An electron around a charged core in a spherical shell: local-energy bounds

In effective atomic units, H = −½∇² − 27/r⁴ − 1/r acts in the 3D continuum region 3 < r < 6, with ψ = 0 on both walls. The core's polarizability is 54. Bound E, the lowest level with ℓ = 2, from both sides. Levels are counted within that sector.

Bounds, including intermediate ones, are rounded outwards (lower ones down, upper ones up). Gaps and shortfalls come from the printed numbers.

Since −27/r⁴ − 1/r ≥ −2/3, and the lowest level without it is at least 0.7024, E ≥ 0.03573. The term −27/r⁴ is at least −1/3. Removing the walls at r = 3 and 6 lowers every level, to the Coulomb level n = 2 + 1 = 3, so E ≥ −1²/(2·3²) − 1/3 ≥ −0.3889. A share 0.28 of the kinetic energy holds −1/r above its level n = 3, −(1/18)/0.28. The other 0.72 sees the empty cavity, whose lowest level exceeds 0.7024, so E ≥ 0.72·0.7024 − (1/18)/0.28 − 1/3 ≥ −0.02602.

Put r = 3 + 3x and write the radial function as f(x)/r. On 0 < x < 1,
  Hf = [−(1 + 4x + 6x² + 4x³ + x⁴)f″ − (6 + 6x + 12x² + 6x³)f]/(18 + 72x + 108x² + 72x³ + 18x⁴).
The boundary conditions are f(0) = 0 and f(1) = 0. If f > 0 inside, E lies between the extremes of the local energy e = Hf/f (Barta). For e to stay finite, f needs f″(0) = 0 and f″(1) = 0.

Degree 4 allows:
  f = x(1 − x)(1 + x − x²) = x − 2x³ + x⁴,
  f′ = 1 − 6x² + 4x³,
  f″ = −12x + 12x²,
  (18 + 72x + 108x² + 72x³ + 18x⁴)·Hf = 6x + 30x² + 24x³ − 24x⁴ − 18x⁵ − 12x⁶ − 6x⁷,
  e = (1 + 6x + 10x² + 6x³ + 3x⁴ + x⁵)/(3 + 15x + 27x² + 18x³ − 3x⁴ − 9x⁵ − 3x⁶).
Expand both polynomials in x^j(1 − x)^(6 − j):
j | numerator | denominator | ratio
0 | 1 | 3 | 0.333
1 | 12 | 33 | 0.364
2 | 55 | 147 | 0.374
3 | 126 | 336 | 0.375
4 | 156 | 408 | 0.382
5 | 101 | 240 | 0.421
6 | 27 | 48 | 0.563
The denominators are positive, so f has no other zero and e is a weighted mean of the ratios. Rows 0 and 6 prove 0.333 ≤ E ≤ 0.563.

Degree 10 does better:
  f = x(1 − x)(496 + 496x − 596x² + 148x³ − 323x⁴ + 405x⁵ − 223x⁶ + 68x⁷ − 10x⁸) = 496x − 1092x³ + 744x⁴ − 471x⁵ + 728x⁶ − 628x⁷ + 291x⁸ − 78x⁹ + 10x¹⁰,
  f′ = 496 − 3276x² + 2976x³ − 2355x⁴ + 4368x⁵ − 4396x⁶ + 2328x⁷ − 702x⁸ + 100x⁹,
  f″ = −6552x + 8928x² − 9420x³ + 21840x⁴ − 26376x⁵ + 16296x⁶ − 5616x⁷ + 900x⁸,
  (18 + 72x + 108x² + 72x³ + 18x⁴)·Hf = 3576x + 14304x² + 13620x³ − 12408x⁴ − 22158x⁵ − 16998x⁶ + 21336x⁷ + 3564x⁸ − 6822x⁹ + 1452x¹⁰ + 1146x¹¹ − 552x¹² − 60x¹³,
  e = (596 + 2980x + 5250x² + 3182x³ − 511x⁴ − 3344x⁵ + 212x⁶ + 806x⁷ − 331x⁸ − 89x⁹ + 102x¹⁰ + 10x¹¹)/(1488 + 7440x + 13092x² + 8172x³ − 2481x⁴ − 5661x⁵ − 1635x⁶ + 1386x⁷ + 663x⁸ − 357x⁹ − 33x¹⁰ + 84x¹¹ − 30x¹²).
Expand both polynomials in x^j(1 − x)^(12 − j):
j | numerator | denominator | ratio
0 | 596 | 1488 | 0.400538
1 | 10132 | 25296 | 0.400538
2 | 77366 | 193140 | 0.400570
3 | 350702 | 875652 | 0.400504
4 | 1051097 | 2624367 | 0.400514
5 | 2192552 | 5473419 | 0.400582
6 | 3259748 | 8137230 | 0.400597
7 | 3475962 | 8678391 | 0.400531
8 | 2635921 | 6582015 | 0.400473
9 | 1385339 | 3458832 | 0.400522
10 | 478595 | 1194600 | 0.400632
11 | 97499 | 243408 | 0.400558
12 | 8863 | 22128 | 0.400533
Rows 8 and 10, rounded outwards, prove 0.400473 ≤ E ≤ 0.400633. Subdivision sharpens that to 0.400533 ≤ E ≤ 0.400566, with e least at x = 1.

The next level in the sector is Δ ≈ 1.64 higher. Polynomials fitted to flatten e about a numerical solution's energy, checked exactly, give:
degree | lower | upper | gap/Δ | seconds
6 | 0.392 | 0.409 | 0.010 | 0.01
8 | 0.40011 | 0.40097 | 5.2e-4 | 0.02
10 | 0.4005398 | 0.4005496 | 6.0e-6 | 0.03
12 | 0.4005435 | 0.4005460 | 1.5e-6 | 0.02
15 | 0.400544719 | 0.400544786 | 4.1e-8 | 0.03

At E ≈ 0.4005 the eigenfunction's series begins x − 2.20x³ + 1.5x⁴ − 0.946x⁵, and f/496 begins x − 2.20x³ + 1.5x⁴ − 0.950x⁵. The printed f of degree 10 has ⟨r⟩ ≈ 4.482, against 4.482 for the eigenfunction (both uncertified). Its bounds are 2.0e-5 Δ apart, while its mean energy agrees with E to 1e-8 Δ. The comparison bounds fall short of the best upper bound by 0.22 Δ (potential's minimum), 0.48 Δ (free atom) and 0.26 Δ (shared kinetic energy).

The sector's lowest level of H + gr² is concave in g, with slope ⟨r²⟩. Local-energy bounds put it above 0.420913 at g = 0.001, above 0.380147 at g = −0.001 and below 0.400545 at g = 0. The two chords give 20.368 ≤ ⟨r²⟩ ≤ 20.398.